A one-dimensional cluster A₂B with contact forces

The real line holds two bosons A of mass 1 and one particle B of mass 2. H = Σpᵢ²/2mᵢ + Σgᵢⱼδ(xᵢ − xⱼ) over three pairs (ħ = 1), where g(AA) = −1 and g(AB) = −4. Is A₂B stable, and where is the bottom E of its spectrum?

Decimal bounds, including those on the margin of stability, are rounded outwards (lower ones down, upper ones up). Percentages come from the printed bounds.

A pair of reduced mass μ has the cusp exp(−κ|x|), with κ = −μg: κ(AA) = 1 × 1/2 = 1/2 and κ(AB) = 4 × 2/3 = 8/3. So A₂ is bound at −½ × 1/2 × 1 = −1/4 and AB is bound at −½ × 8/3 × 4 = −16/3.

Hall–Post: the internal kinetic energy is the sum of the pairs' relative ones with weights (mᵢ + mⱼ)/4, and each weight divides that pair's energy. That gives E ≥ −(1/4)/(1/2) − 2 × (16/3)/(3/4) = −265/18 ≥ −14.7223.

Barta: E is at least the least Hψ/ψ of any positive ψ. The product ψ of the three cusps cancels every δ, and decays in each gap at the rate a = Σκ of the pairs spanning it. With vᵢ = −∂ᵢ ln ψ/mᵢ, the two orderings up to reflection have
ordering | a | v | Hψ/ψ = −Σ½mv² | probability
AAB | 19/6, 16/3 | −19/6, −13/6, 8/3 | −361/72 − 169/72 − 64/9 = −521/36 | 19/35
ABA | 19/6, 19/6 | −19/6, 0, 19/6 | −361/72 − 361/72 = −361/36 | 16/35
The least value, in AAB, proves E ≥ −521/36 ≥ −14.4723. The probabilities go as 1/Πa, halved for ABA with no separate mirror image, and averaging gives E ≤ −1045/84 ≤ −12.4404.

The v need not be a gradient. Squaring ∂ᵢ + mᵢvᵢ proves E ≥ −max Σ½mv² whenever the separation speeds of two neighbours, before and after their exchange, add up to at least −2g: 2 for AA and 8 for AB. The optimum rounds to this, with v reversed and negated in mirror images.
ordering | v | Σ½mv²
AAB | −2.98, −1.98, 2.48 | 12.5508
ABA | −3.54, 0, 3.54 | 12.5316
In AAB, for instance, AA has 2 × 1 = 2 and AB has 4.46 + 3.54 = 8 with ABA. Hence E ≥ −12.5508.

For an upper bound, let the rate in a gap depend freely on the two groups that it separates: a = 3.3 for A–AB and 5.2 for B–A₂.
ordering | probability | v | Σ½mv² | contacts Σga
AAB | 0.5593 | −3.3, −1.9, 2.6 | 14.01 | −3.3 − 20.8 = −24.1
ABA | 0.4407 | −3.3, 0, 3.3 | 10.89 | −13.2 − 13.2 = −26.4
The unrounded entries give E ≤ −12.4784, and sums of 3, 8 and 24 such functions, with identical particles told apart and then symmetrized, give −12.4969, −12.5015 and −12.5025 (0.70 s).

Against E ≤ −12.5025, relative gaps are 18% for Hall–Post, 16% for Barta and 0.32% for the unrounded v, whose bound is −12.5429 (6 ms). Uncertified, the optimum's multipliers (and the trial state) give probability 0.588 (0.570) to AAB and 0.412 (0.430) to ABA, while ⟨δ⟩ is 1.75 (1.81) for AA and 2.92 (2.90) for AB.

Thresholds are −16/3 for A + AB and −1/4 for B + A₂. So A₂B is stable, by at least 7.1691 and at most 7.2096, against A + AB.